A gap by homotopy, when a simple bound is too crude: 6 electrons in 5 orbitals of fulminic acid with its C–N–O angle at 160°

Fulminic acid (CHNO, SMILES C#[N+][O-]), with its C–N–O angle set to 160°. It lies in the xy plane. Bond lengths in Å: C–N 1.15; N–O 1.18. We keep 6 electrons in 5 delocalized RHF/6-31G* orbitals, named by their main parts, and freeze the other 16. Filled in the mean field: 1 = πz(C–N) + pz(O), 2 = π(C–N), 3 = πz(C–N) − pz(O). Empty: 4 = π*(C–N), 5 = πz*(C–N–O).
H = Σ h_pq E_pq + ½ Σ (pq|rs) (E_pq E_rs − δ_qr E_ps), where E_pq = a†_p↑ a_q↑ + a†_p↓ a_q↓. It is defined by these rounded integrals, in millihartree, with h_pq = h_qp and (pq|rs) = (qp|rs) = (rs|pq). Any others are small, and are set to zero.
h11 = −2831, h22 = −2761, h33 = −2377, h44 = −2303, h55 = −2277, h13 = −81, h15 = 272, h24 = 272, h35 = 132
(11|11) = 519, (11|22) = 443, (11|33) = 452, (11|44) = 440, (11|55) = 477, (22|22) = 551, (22|33) = 385, (22|44) = 517, (22|55) = 482, (33|33) = 462, (33|44) = 402, (33|55) = 430, (44|44) = 521, (44|55) = 483, (55|55) = 523
(12|12) = 15, (13|13) = 144, (14|14) = 11, (15|15) = 107, (23|23) = 10, (24|24) = 144, (25|25) = 15, (34|34) = 10, (35|35) = 117, (45|45) = 19
(11|13) = −27, (11|15) = −71, (11|24) = −90, (11|35) = −79, (22|13) = 84, (22|15) = −74, (22|24) = −57, (22|35) = 15, (33|13) = −51, (33|15) = 18, (33|24) = −19, (33|35) = −46, (44|13) = 55, (44|15) = −50, (44|24) = −36, (44|35) = 11, (55|13) = 58, (55|15) = −61, (55|24) = −41, (55|35) = 5
(12|14) = −6, (12|23) = 10, (12|25) = −6, (12|45) = 14, (13|15) = −44, (13|24) = 23, (13|35) = 95, (14|23) = −1, (14|25) = 11, (14|34) = 4, (14|45) = −3, (15|24) = 82, (15|35) = 33, (23|25) = 1, (23|34) = 4, (23|45) = 11, (24|35) = 80, (25|34) = 9, (25|45) = −3, (34|45) = 2

The aim is a proved window on the lowest singlet level of one symmetry, starting from an operator below H whose levels can be written down. The exact low levels and their states were computed first, by diagonalization. No proof relies on them, but they were used to pose the problem, and help to choose the symmetry, where to start, which bounds to try or keep and when to stop. A ket such as |22u0d⟩ is the normalized, spin-adapted configuration with those occupations n1, n2, …, where u and d are single electrons that raise and lower the running spin by ½ (Condon–Shortley phases, creators in orbital order). Numbers are shown rounded, so 0.00 need not be exactly zero, and bounds are rounded outwards. Any number whose inputs aren't all shown comes from unrounded values, and a list of the lowest or largest may stop within a tie.

Setting up
Every term of H conserves the parity of n2 + n4. E₁ ≤ E₂ ≤ … are the levels of H on the 28 singlet configurations of 6 electrons with n2 + n4 even.
Measure energies from ⟨22200|H|22200⟩ = 2h11 + 2h22 + 2h33 + (11|11) + (22|22) + (33|33) + 4(11|22) + 4(11|33) + 4(22|33) − 2(12|12) − 2(13|13) − 2(23|23) = −2·2831 − 2·2761 − 2·2377 + 519 + 551 + 462 + 4·443 + 4·452 + 4·385 − 2·15 − 2·144 − 2·10 = −9624. The mean field of |22200⟩, F_pq = h_pq + Σ_r n_r [(pq|rr) − ½(pr|rq)], has F11 = −681, F22 = −579, F33 = −395, F44 = 250 and F55 = 262, with the rest at most 1 in size.
The lowest diagonal energies:
  |22200⟩ at 0
  ⟨22u0d|H|22u0d⟩ = F55 − F33 − (33|55) + 2(35|35) = 262 + 395 − 430 + 2·117 = 461
  ⟨2u2d0|H|2u2d0⟩ = F44 − F22 − (22|44) + 2(24|24) = 250 + 579 − 517 + 2·144 = 600 (π → π*)
  |u220d⟩ at 680

A trial state for E₁
Let ψ be the normalized lowest state in a trial space of selected configurations, with the mean μ (an upper bound), the residual r = (H − μ)ψ and the variance σ² = |r|². Select |22200⟩. Then μ = 0.0 and σ² = 95350. Adding a configuration f, with residual r and Δ = H_ff − μ, should lower μ by the second-order gain √(Δ²/4 + r²) − Δ/2 ≈ r²/Δ. Each addition cancels its share of σ², but brings new residuals.
Candidates to add:
  |22002⟩: r = 117, Δ = 813, gain 17, share 14%
  |2uudd⟩: r = −123, Δ = 923, gain 16, share 16%
  |2udud⟩: r = −89, Δ = 695, gain 11, share 8%
  |20220⟩ (π² → π*²): r = 144, Δ = 950, gain 21, share 22%
  |uu2dd⟩: r = 123, Δ = 1163.5, gain 13, share 16%
  |ud2ud⟩: r = −93, Δ = 954.5, gain 9.0, share 9%
  |02202⟩: r = 107, Δ = 1234, gain 9.2, share 12%
Add all but |2udud⟩ and |ud2ud⟩, the best five of these for μ. Then μ = −57.5 and σ² = 14600. Choosing by gain gives μ = −57.0, σ² = 17000. If the first level is E and the second is at least β > μ, then ⟨(H − E)(H − β)⟩ ≥ 0 gives Temple's bound E ≥ μ − σ²/(β − μ), whose last term is the loss.

Dropping every square
For any occupations ν, put ρ_pp = n_p − ν_p and, for p < q, ρ_pq = E_pq + E_qp. With a and b running over these pairs, H = c + Σ u_a ρ_a + W, where W = ½ Σ (a|b) ρ_a ρ_b and u_pq = h_pq + Σ_r [ν_r (pq|rr) − ½(pr|rq)]. Any part of W with a positive definite matrix is a sum of squares and can be dropped, as in Onsager's argument.
Take ν from |22200⟩, so that u_pq = F_pq + ½ Σ_r (ν_r − 1)(pr|rq):
  u11 = −681 + ½(519 + 15 + 144 − 11 − 107) = −401
  u22 = −579 + ½(15 + 551 + 10 − 144 − 15) = −370.5
  u33 = −395 + ½(144 + 10 + 462 − 10 − 117) = −150.5
  u44 = 250 + ½(11 + 144 + 10 − 521 − 19) = 62.5
  u55 = 262 + ½(107 + 15 + 117 − 19 − 523) = 110.5
  u13 = −1 + ½(−27 + 10 − 51 − 4 − 33) = −53.5
  u15 = 0 + ½(−71 − 6 + 95 + 3 + 61) = 41
  u35 = 1 + ½(−44 + 1 − 46 − 2 − 5) = −47
  u24 = −11
There W has the mean ½ Σ (pq|pq)⟨ρ_pq²⟩ = 11 + 107 + 144 + 15 + 10 + 117 = 404, so c = −404. The rounded matrix (a|b) is positive definite, by an exact check, once 1.5 is added to each (pq|pq) with p < q. As ρ_pq² ≤ 4, this shows that W ≥ −½·1.5·4·10 = −30. That leaves the one-electron operator 1410 + Σ u_pq E_pq. Rotating the orbitals within each symmetry to diagonalize u turns its diagonal into −413.8, −370.8, −150.7, 62.8 and 123.5. The lowest fillings in this sector:
  22200, one singlet: 1410 − 2·413.8 − 2·370.8 − 2·150.67 = −460.5
  22101, one singlet: −460.5 + 150.7 + 123.5 = −186.3
  22020, one singlet: −460.5 + 2·150.67 + 2·62.8 = −33.6
  21210, one singlet: −460.5 + 370.8 + 62.8 = −26.9
  12201, one singlet: −460.5 + 413.8 + 123.5 = 76.8
  22002, one singlet: −460.5 + 2·150.7 + 2·123.46 = 87.8
So E₁ ≥ −461, E₂ ≥ −187, E₄ ≥ −27 and E₅ ≥ 76. With β = −187, which isn't above μ, there's no bound yet.

Putting the squares back gradually
Call that one-electron operator B. As V = H − B ≥ 0, every level of H(s) = B + sV rises with s. So start from a level of B that is high enough, and raise s, so that the level below rises towards it. A lower bound on that level there holds for all larger s, which leaves one level fewer to follow (Goerisch's and Plum's homotopy).
The eigenvalues θ₁ ≤ θ₂ ≤ … of H in a trial space of selected configurations (Ritz values) bound the levels from above. Their unit vectors φ_k, with the largest coefficient positive, have residuals r_k = (H − θ_k)φ_k outside that space. Lehmann's bound is Temple's for m states at once. If level m + 1 is at least β > θ_m, then levels 1 to m are at least the eigenvalues, in order, of the matrix L_kl = θ_k δ_kl − r_k·r_l/√((β − θ_k)(β − θ_l)). For every s, select the 24 configurations with at most three electrons moved from |22200⟩. Each bound is L's top eigenvalue. At each stage, scan all the remaining s up to 1, in steps of 0.02, and take the one with the highest bound plus 15s, which favours long steps. The rows show that s, up to two others near it and the one nearest the estimate. The homotopy was run from each of B's levels 3 to 8, in each of two trial spaces. The run below was picked, among those of at most four stages that raise s at least twice, for a wide gap at a low cost. A run with more stages reached β = 81 (computed).
At s = 0, θ₄ = −27 belongs to 0.95|2u2d0⟩ − 0.22|2uudd⟩ + …, in which ⟨V⟩ = 672. So it should reach β = 76 near s = 103/672 = 0.15. From the scan:
  s = 0.08: θ₄ = 34.3, L44 = 34.27 − 31.0/41.7 = 33.5, level 4 ≥ 33
  s = 0.12: θ₄ = 66.2, L44 = 66.2 − 99.1/9.80 = 56.1, level 4 ≥ 56
  s = 0.16: θ₄ = 96.8, too far
Take s = 0.12, so E₄ ≥ 56.
At s = 0.12, θ₃ = 49 belongs to 0.95|2u2d0⟩ − 0.18|u220d⟩ + …, in which ⟨V⟩ = 596. So it should reach β = 56 near s = 0.12 + 7/596 = 0.13. From the scan:
  s = 0.12: θ₃ = 48.9, L33 = 48.95 − 34.1/7.05 = 44.1, level 3 ≥ 44
  s = 0.14: θ₃ = 60.8, too far
Take s = 0.12, so E₃ ≥ 44.
At s = 0.12, θ₂ = −104 belongs to 0.95|22u0d⟩ − 0.21|22200⟩ + …, in which ⟨V⟩ = 644. So it should reach β = 44 near s = 0.12 + 148/644 = 0.35. From the scan:
  s = 0.32: θ₂ = 12.3, L22 = 12.3 − 49.4/31.7 = 10.7, level 2 ≥ 10
  s = 0.34: θ₂ = 22.7, L22 = 22.7 − 54.9/21.3 = 20.1, level 2 ≥ 20
  s = 0.36: θ₂ = 33.0, L22 = 33.0 − 61.7/11.0 = 27.4, level 2 ≥ 27
  s = 0.38: θ₂ = 43.0, L22 = 43.041 − 70.05/0.959 = −30.0, the other entries lift the top eigenvalue to −29.9, level 2 ≥ −30
Take s = 0.36, so E₂ ≥ 27.

Closing the window on E₁
With β = 27, E₁ ≥ −57.5 − 14600/84.5 = −231. From here, aim for a window of at most 5 on E₁.

Improving the trial state for E₁
The largest |r| are 64 on |ud2ud⟩, 59 on |u2d02⟩ and 54 on |2udud⟩. Totals above each cut:
  above 50: three configurations, gain 11, share 72%
  above 30: five configurations, gain 12, share 89%
  above 10: 11 configurations, gain 13, share 97%
  above 5: 17 configurations, gain 13, share 99.7%
This step's goal is to bring the window on E₁ below 4.6. Of the cuts on |r| that were tried (50, 30, 20 and 10), take the highest that meets the goal. Add all above 10, and then any whose new residuals are above it, which takes the trial space from six to 19 configurations. Then μ = −71.59 and σ² = 211. So E₁ ≥ −71.59 − 211.3/98.6 = −73.74.

Result
So E₁ lies in [−73.74, −71.59], a window of 2.15. Diagonalization gives E₁ = −71.904 and E₂ = 313 (computed).

A second case: 8 electrons in 6 orbitals of fulminic acid with its C–N–O angle at 160°

Fulminic acid (CHNO, SMILES C#[N+][O-]), with its C–N–O angle set to 160°. It lies in the xy plane. Bond lengths in Å: C–N 1.15; N–O 1.18. We keep 8 electrons in 6 localized RHF/6-31G* orbitals, and freeze the other 14. Filled in the mean field: 1 = σ(N–O), 2 = πz(C–N), 3 = pz(O), 4 = p(O). Empty: 5 = πz*(C–N–O), 6 = σ*(N–O).
Now H has these integrals:
h11 = −5511, h22 = −3263, h33 = −4243, h44 = −4249, h55 = −3035, h66 = −4001, h14 = −78, h16 = 296, h23 = −372, h25 = 639, h35 = −374, h46 = −2
(11|11) = 920, (11|22) = 451, (11|33) = 626, (11|44) = 626, (11|55) = 495, (11|66) = 826, (22|22) = 545, (22|33) = 328, (22|44) = 318, (22|55) = 515, (22|66) = 433, (33|33) = 685, (33|44) = 626, (33|55) = 392, (33|66) = 641, (44|44) = 695, (44|55) = 374, (44|66) = 643, (55|55) = 523, (55|66) = 485, (66|66) = 817
(12|12) = 23, (13|13) = 58, (14|14) = 56, (15|15) = 26, (16|16) = 198, (23|23) = 20, (24|24) = 2, (25|25) = 143, (26|26) = 17, (34|34) = 32, (35|35) = 81, (36|36) = 36, (45|45) = 6, (46|46) = 36, (56|56) = 31
(11|14) = 12, (11|16) = −8, (11|23) = 72, (11|25) = −159, (11|35) = 48, (11|46) = 3, (22|14) = 8, (22|16) = 92, (22|23) = 7, (22|25) = −45, (22|35) = −70, (22|46) = 4, (33|14) = 7, (33|16) = −126, (33|23) = 38, (33|25) = −75, (33|35) = 135, (33|46) = −3, (44|14) = 8, (44|16) = −130, (44|23) = 34, (44|25) = −71, (44|35) = 117, (44|46) = −4, (55|14) = 7, (55|16) = 67, (55|23) = 11, (55|25) = −45, (55|35) = −43, (55|46) = 3, (66|14) = 12, (66|16) = −50, (66|23) = 60, (66|25) = −145, (66|35) = 74, (66|46) = 1
(12|13) = 24, (12|15) = −21, (12|24) = 1, (12|26) = 19, (12|34) = 1, (12|36) = 3, (12|45) = −1, (12|56) = −24, (13|15) = −11, (13|24) = 1, (13|26) = 14, (13|34) = 1, (13|36) = −28, (13|45) = −1, (13|56) = −32, (14|16) = 2, (14|23) = 1, (14|25) = −2, (14|35) = −1, (14|46) = −29, (15|24) = −1, (15|26) = −19, (15|34) = −1, (15|36) = −16, (15|56) = 21, (16|23) = 12, (16|25) = −49, (16|35) = −87, (16|46) = 5, (23|25) = −49, (23|35) = 8, (24|26) = 1, (24|34) = 1, (24|56) = −1, (25|35) = −12, (25|46) = −1, (26|34) = 1, (26|36) = 6, (26|45) = −1, (26|56) = −20, (34|45) = 10, (34|56) = −1, (35|46) = −3, (36|56) = 6, (45|56) = 1

The aim is a proved window on the lowest singlet level of one symmetry, starting from an operator below H whose levels can be written down. Again the exact levels and states were used to pose the problem, and help to choose the symmetry, where to start, which bounds to try or keep and when to stop.

Setting up
Every term of H conserves the parity of n2 + n3 + n5. E₁ ≤ E₂ ≤ … are the levels of H on the 57 singlet configurations of 8 electrons with n2 + n3 + n5 even.
Measure energies from ⟨222200|H|222200⟩ = −20169. The mean field of |222200⟩ has F11 = −1322, F22 = −569, F33 = −508, F44 = −504, F55 = 261, F66 = 798, F14 = −30 and F23 = −140, with the rest at most 3 in size.
The lowest diagonal energies:
  |222200⟩ at 0
  ⟨22u2d0|H|22u2d0⟩ = F55 − F33 − (33|55) + 2(35|35) = 261 + 508 − 392 + 2·81 = 539 (pz(O) → πz*)
  ⟨2u22d0|H|2u22d0⟩ = F55 − F22 − (22|55) + 2(25|25) = 261 + 569 − 515 + 2·143 = 601 (πz → πz*)
  |222u0d⟩ at 731

A trial state for E₁
Select |222200⟩. Then μ = 0.0 and σ² = 103000.
Candidates to add:
  |220220⟩: r = 81, Δ = 1340, gain 4.9, share 6%
  |202220⟩ (πz² → πz*²): r = 143, Δ = 954, gain 21, share 20%
  |u2u2dd⟩ (σ pz(O) → πz* σ*): r = −123, Δ = 2068.5, gain 7.3, share 15%
  |u2d2ud⟩: r = 103, Δ = 1905.5, gain 5.6, share 10%
  |ud22ud⟩: r = 68, Δ = 1863, gain 2.5, share 4%
  |022202⟩ (σ² → σ*²): r = 198, Δ = 3069, gain 13, share 38%
Add all but |220220⟩ and |ud22ud⟩, the best four of these for μ. Then μ = −43.5 and σ² = 16400.

Dropping every square
Take ν from |222200⟩, so that u_pq = F_pq + ½ Σ_r (ν_r − 1)(pr|rq):
  u11 = −1322 + ½(920 + 23 + 58 + 56 − 26 − 198) = −905.5
  u22 = −569 + ½(23 + 545 + 20 + 2 − 143 − 17) = −354
  u33 = −508 + ½(58 + 20 + 685 + 32 − 81 − 36) = −169
  u44 = −504 + ½(56 + 2 + 32 + 695 − 6 − 36) = −132.5
  u55 = 261 + ½(26 + 143 + 81 + 6 − 523 − 31) = 112
  u66 = 798 + ½(198 + 17 + 36 + 36 − 31 − 817) = 517.5
  u23 = −140 + ½(24 + 7 + 38 + 1 + 12 − 6) = −102
  u35 = 1 + ½(−11 − 49 + 135 + 10 + 43 − 6) = 62
  u14 = −21.5, u16 = −10.5, u25 = 0.5, u46 = −2.5
There W has the mean ½ Σ (pq|pq)⟨ρ_pq²⟩ = 26 + 198 + 143 + 17 + 81 + 36 + 6 + 36 = 543, so c = −543. The rounded matrix (a|b) is positive definite, by an exact check, once 0.5 is added to each (pq|pq) with p < q. As ρ_pq² ≤ 4, this shows that W ≥ −½·0.5·4·15 = −15. That leaves the one-electron operator 2564 + Σ u_pq E_pq. Rotating the orbitals within each symmetry to diagonalize u turns its diagonal into −906.2, −400.5, −136.5, −131.9, 126.0 and 517.6. The lowest fillings in this sector:
  222200, one singlet: 2564 − 2·906.2 − 2·400.5 − 2·136.5 − 2·131.9 = −586.2
  221210, one singlet: −586.2 + 136.5 + 126.0 = −323.7
  222020, one singlet: −586.2 + 2·131.9 + 2·126.0 = −70.4
  220220, one singlet: −586.2 + 2·136.51 + 2·126.02 = −61.1
  212210, one singlet: −586.2 + 400.5 + 126.0 = −59.7
  222101, one singlet: −586.2 + 131.9 + 517.6 = 63.3
  211220, one singlet: −586.2 + 400.5 + 136.5 + 2·126.0 = 202.8
  221111, two singlets: −586.2 + 136.5 + 131.9 + 126.0 + 517.6 = 325.8
  202220, one singlet: −586.2 + 2·400.5 + 2·126.0 = 466.8
So E₁ ≥ −587, E₂ ≥ −324, E₇ ≥ 202 and E₈ ≥ 325. With β = −324, which isn't above μ, there's no bound yet.

Putting the squares back gradually
For every s, select the 45 configurations with at most three electrons moved from |222200⟩. The homotopy was run from each of B's levels 3 to 8, in each of two trial spaces. The run below was picked, among those of at most four stages that raise s at least twice, for a wide gap at a low cost.
At s = 0, θ₇ = 203 belongs to 0.63|2ud220⟩ + 0.53|202220⟩ + …, in which ⟨V⟩ = 801. So it should reach β = 325 near s = 122/801 = 0.15. From the scan:
  s = 0.06: θ₇ = 251.6, L77 = 251.6 − 136/73.4 = 249.7, level 7 ≥ 249
  s = 0.12: θ₇ = 301.9, L77 = 301.9 − 537/23.1 = 278.7, level 7 ≥ 278
  s = 0.16: θ₇ = 336.4, too far
Take s = 0.12, so E₇ ≥ 278.
At s = 0.12, θ₆ = 151 belongs to 0.97|222u0d⟩ + 0.19|22uudd⟩ + …, in which ⟨V⟩ = 698. So it should reach β = 278 near s = 0.12 + 127/698 = 0.30. From the scan:
  s = 0.14: θ₆ = 164.7, L66 = 164.7 − 12.3/113 = 164.6, level 6 ≥ 164
  s = 0.22: θ₆ = 218.7, L66 = 218.66 − 18.9/59.3 = 218.3, level 6 ≥ 218
  s = 0.26: θ₆ = 267.3, L66 = 267.3 − 1987/10.7 = 81.6, the other entries lift the top eigenvalue to 244.6, level 6 ≥ 244
  s = 0.3: θ₆ = 317.1, too far
Take s = 0.26, so E₆ ≥ 244. There θ₅ = 244.8 leaves no room for another step, but the same matrix gives E₅ ≥ 177. There θ₄ = 195.3 leaves no room for another step, but the same matrix gives E₄ ≥ 101. There θ₃ = 106.5 leaves no room for another step, but the same matrix gives E₃ ≥ 81.
At s = 0.26, θ₂ = −113 belongs to 0.86|22u2d0⟩ − 0.47|2u22d0⟩ + …, in which ⟨V⟩ = 740. So it should reach β = 81 near s = 0.26 + 194/740 = 0.52. From the scan:
  s = 0.48: θ₂ = 41.7, L22 = 41.74 − 380/39.3 = 32.1, level 2 ≥ 32
  s = 0.5: θ₂ = 55.1, L22 = 55.1 − 448/25.9 = 37.8, level 2 ≥ 37
  s = 0.52: θ₂ = 68.4, L22 = 68.45 − 524/12.55 = 26.7, level 2 ≥ 26
Take s = 0.5, so E₂ ≥ 37.

Closing the window on E₁
With β = 37, E₁ ≥ −43.5 − 16400/80.5 = −248. From here, aim for a window of at most 2 on E₁.

Improving the trial state for E₁
The largest |r| are 69 on |220220⟩, 60 on |ud22ud⟩ and 42 on |2ud220⟩. Totals above each cut:
  above 30: six configurations, gain 8.9, share 84%
  above 20: eight configurations, gain 9.5, share 92%
  above 10: 12 configurations, gain 9.8, share 98%
  above 5: 19 configurations, gain 10, share 99.4%
This step's goal is to bring the window on E₁ below 1.8. Of the cuts on |r| that were tried (50, 30, 20, 10 and 5), take the highest that meets the goal. Add all above 5, and then any whose new residuals are above it, which takes the trial space from five to 27 configurations. Then μ = −56.34 and σ² = 116. So E₁ ≥ −56.3396 − 116/93.3 = −57.59.

Result
So E₁ lies in [−57.59, −56.33], a window of 1.26. Diagonalization gives E₁ = −56.399 and E₂ = 366 (computed).